The spinless Salpeter equation for two quarks of mass 1.6 GeV in a Coulomb-plus-logarithmic potential

In the continuum in three dimensions (ħ = c = 1, r in GeV⁻¹), H = 2√(p² + 2.56) + V(r), with V = −0.3/r + 0.6 ln r. Bound the lowest level E for ℓ = 0, 1 and 3. Gaps are relative to the kinetic energy, without the rest mass.

Bounds are rounded outwards (lower ones down, upper ones up). Gaps and other percentages come from the printed numbers.

Two local substitutes for the root give lower bounds. One is Herbst's inequality, which in the sector ℓ is |p| ≥ C/r with C = 2Γ(ℓ/2 + 1)²/Γ(ℓ/2 + ½)². It's applied after √(p² + 2.56) ≥ s|p| + 1.6√(1 − s²) for any s in [0, 1]. The other uses that the square root is operator monotone: for any φ(r), 2.56 + p² ≥ M = 2.56 + φ′ + (2ℓ + 2)φ/r − φ², so H ≥ V + 2√M if M ≥ 0. From above, the root lies below each tangent (2.56 + p² + μ²)/(2μ), which gives a Schrödinger operator, and Ritz's method can take it exactly in momentum space. All bounds are proved in interval arithmetic. Brackets show the gap to the best bound on the other side.

For ℓ = 0, where the kinetic energy is about 0.507 (uncertified):
- With C = 2/π and s = 0.54, V + 1.08C/r ≥ 0.3377, with its minimum at r ≈ 0.65, and the mass adds about 2.6933, so E ≥ 3.031 (103%).
- φ = 0.5/r gives M = 0.25/r² + 2.56 and E ≥ 2.750 (159%), tightest at r ≈ 0.45.
- φ = 0.12/r + 1.12r/(0.5 + r) gives M = 0.1056/r² + 2.56 + 3.0912/(0.5 + r) − 1.12r/(0.5 + r)² − 1.2544r²/(0.5 + r)² and E ≥ 3.522 (6.2%), tightest at r ≈ 1.5.
- φ = 0.07/r + 1.151r/(0.5 + r) + 1.16r e^(−5r) gives M = 0.0651/r² + 2.56 + 3.29186/(0.5 + r) − 1.151r/(0.5 + r)² − 1.324801r²/(0.5 + r)² + 3.3176e^(−5r) − 5.8r e^(−5r) − 2.67032r²e^(−5r)/(0.5 + r) − 1.3456r²e^(−10r) and E ≥ 3.536 (3.5%), tightest at r ≈ 0.57 and 1.8.
- The best φ solves a Klein–Gordon problem: a validated node count shows 2.56 + p² ≥ max(3.5451 − V, 0)²/4, so E ≥ 3.5451 (1.7%).
- The nonrelativistic tangent μ = 1.6 adds 3.2 to the level of p²/1.6 + V, at most 0.41649, so E ≤ 3.6165 (14%).
- The tangent μ = 1.83 adds about 3.22891 to the level of p²/1.83 + V, at most 0.35921, so E ≤ 3.5882 (8.5%).
- The radial function e^(−0.99r) has ⟨V⟩ ≈ −0.15319 and ⟨p²⟩ = 0.9801, so Jensen's inequality would put its kinetic term below 3.76304. Its momentum density, ∝ p²/(p² + 0.9801)⁴, gives about 3.70843, so E ≤ 3.5553 (2.0%).
- Polynomials of 4, 6 and 8 terms times e^(−2r) give E ≤ 3.554944, 3.553682 and 3.553634 (1.3 s).
So 3.5451 ≤ E ≤ 3.553634, a gap of 1.7%. The last Ritz step gained 0.56% of that.

For ℓ = 1, where the kinetic energy is about 0.393 (uncertified):
- With C = π/2 and s = 0.46, V + 0.92C/r ≥ 0.9878, with its minimum at r ≈ 1.9, and the mass adds about 2.8413, so E ≥ 3.829 (58%).
- φ = 1.5/r gives M = 2.25/r² + 2.56 and E ≥ 3.794 (67%), tightest at r ≈ 1.8.
- φ = 0.23/r + 1.242r/(2 + r) gives M = 0.6371/r² + 2.56 + 5.63868/(2 + r) − 1.242r/(2 + r)² − 1.542564r²/(2 + r)² and E ≥ 4.0526 (1.3%), tightest at r ≈ 1.5 and 4.3.
- φ = 0.11/r + 1.22r/(2 + r) + 0.153r/(1 + r²) gives M = 0.3179/r² + 2.56 + 5.8316/(2 + r) + 0.73134/(1 + r²) − 1.22r/(2 + r)² − 1.4884r²/(2 + r)² − 0.37332r²/((2 + r)(1 + r²)) − 0.329409r²/(1 + r²)² and E ≥ 4.0551 (0.61%), tightest at r ≈ 0.94 and 3.3.
- The best φ gives E ≥ 4.05657 (0.24%).
- The nonrelativistic tangent μ = 1.6 adds 3.2 to the level of p²/1.6 + V, at most 0.889726, so E ≤ 4.08973 (8.4%).
- The tangent μ = 1.79 adds about 3.220168 to the level of p²/1.79 + V, at most 0.849580, so E ≤ 4.06975 (3.4%).
- The radial function r e^(−0.84r) has ⟨V⟩ ≈ 0.466394 and ⟨p²⟩ = 0.7056, so Jensen's inequality would put its kinetic term below 3.614195. Its momentum density, ∝ p⁴/(p² + 0.7056)⁶, gives about 3.594694, so E ≤ 4.06109 (1.2%).
- Polynomials of 4, 6 and 8 terms times r e^(−1.5r) give E ≤ 4.0576822, 4.0575130 and 4.0575128 (1.3 s).
So 4.05657 ≤ E ≤ 4.0575128, a gap of 0.24%. The last Ritz step gained under 0.1% of that.

For ℓ = 3, where the kinetic energy is about 0.351 (uncertified):
- With C = 9π/8 and s = 0.44, V + 0.88C/r ≥ 1.5264, with its minimum at r ≈ 4.7, and the mass adds about 2.87359, so E ≥ 4.399 (31%).
- φ = 3.5/r gives M = 12.25/r² + 2.56 and E ≥ 4.393 (33%), tightest at r ≈ 4.6.
- φ = 0.49/r + 1.285r/(5 + r) gives M = 3.1899/r² + 2.56 + 10.3057/(5 + r) − 1.285r/(5 + r)² − 1.651225r²/(5 + r)² and E ≥ 4.5060 (0.55%), tightest at r ≈ 4.4 and 9.7.
- φ = 0.106/r + 1.27r/(5 + r) + 0.458r/(4 + r²) gives M = 0.730764/r² + 2.56 + 11.16076/(5 + r) + 4.024904/(4 + r²) − 1.27r/(5 + r)² − 1.6129r²/(5 + r)² − 1.16332r²/((5 + r)(4 + r²)) − 1.125764r²/(4 + r²)² and E ≥ 4.50763 (0.090%), tightest at r ≈ 4.3 and 7.3.
- The best φ gives E ≥ 4.50777 (0.050%).
- The nonrelativistic tangent μ = 1.6 adds 3.2 to the level of p²/1.6 + V, at most 1.329995, so E ≤ 4.53000 (6.3%).
- The tangent μ = 1.77 adds about 3.216328 to the level of p²/1.77 + V, at most 1.296907, so E ≤ 4.51324 (1.6%).
- The radial function r³ e^(−0.78r) has ⟨V⟩ ≈ 0.959073 and ⟨p²⟩ = 0.6084, so Jensen's inequality would put its kinetic term below 3.560000. Its momentum density, ∝ p⁸/(p² + 0.6084)¹⁰, gives about 3.551929, so E ≤ 4.51101 (0.92%).
- Polynomials of 4, 6 and 8 terms times r³ e^(−1.2r) give E ≤ 4.5079526, 4.5079471 and 4.5079471 (1.2 s).
So 4.50777 ≤ E ≤ 4.5079471, a gap of 0.050%. The last Ritz step gained under 0.1% of that.

The step from ℓ = 0 to ℓ = 1 is therefore between 0.5029 and 0.5125 GeV.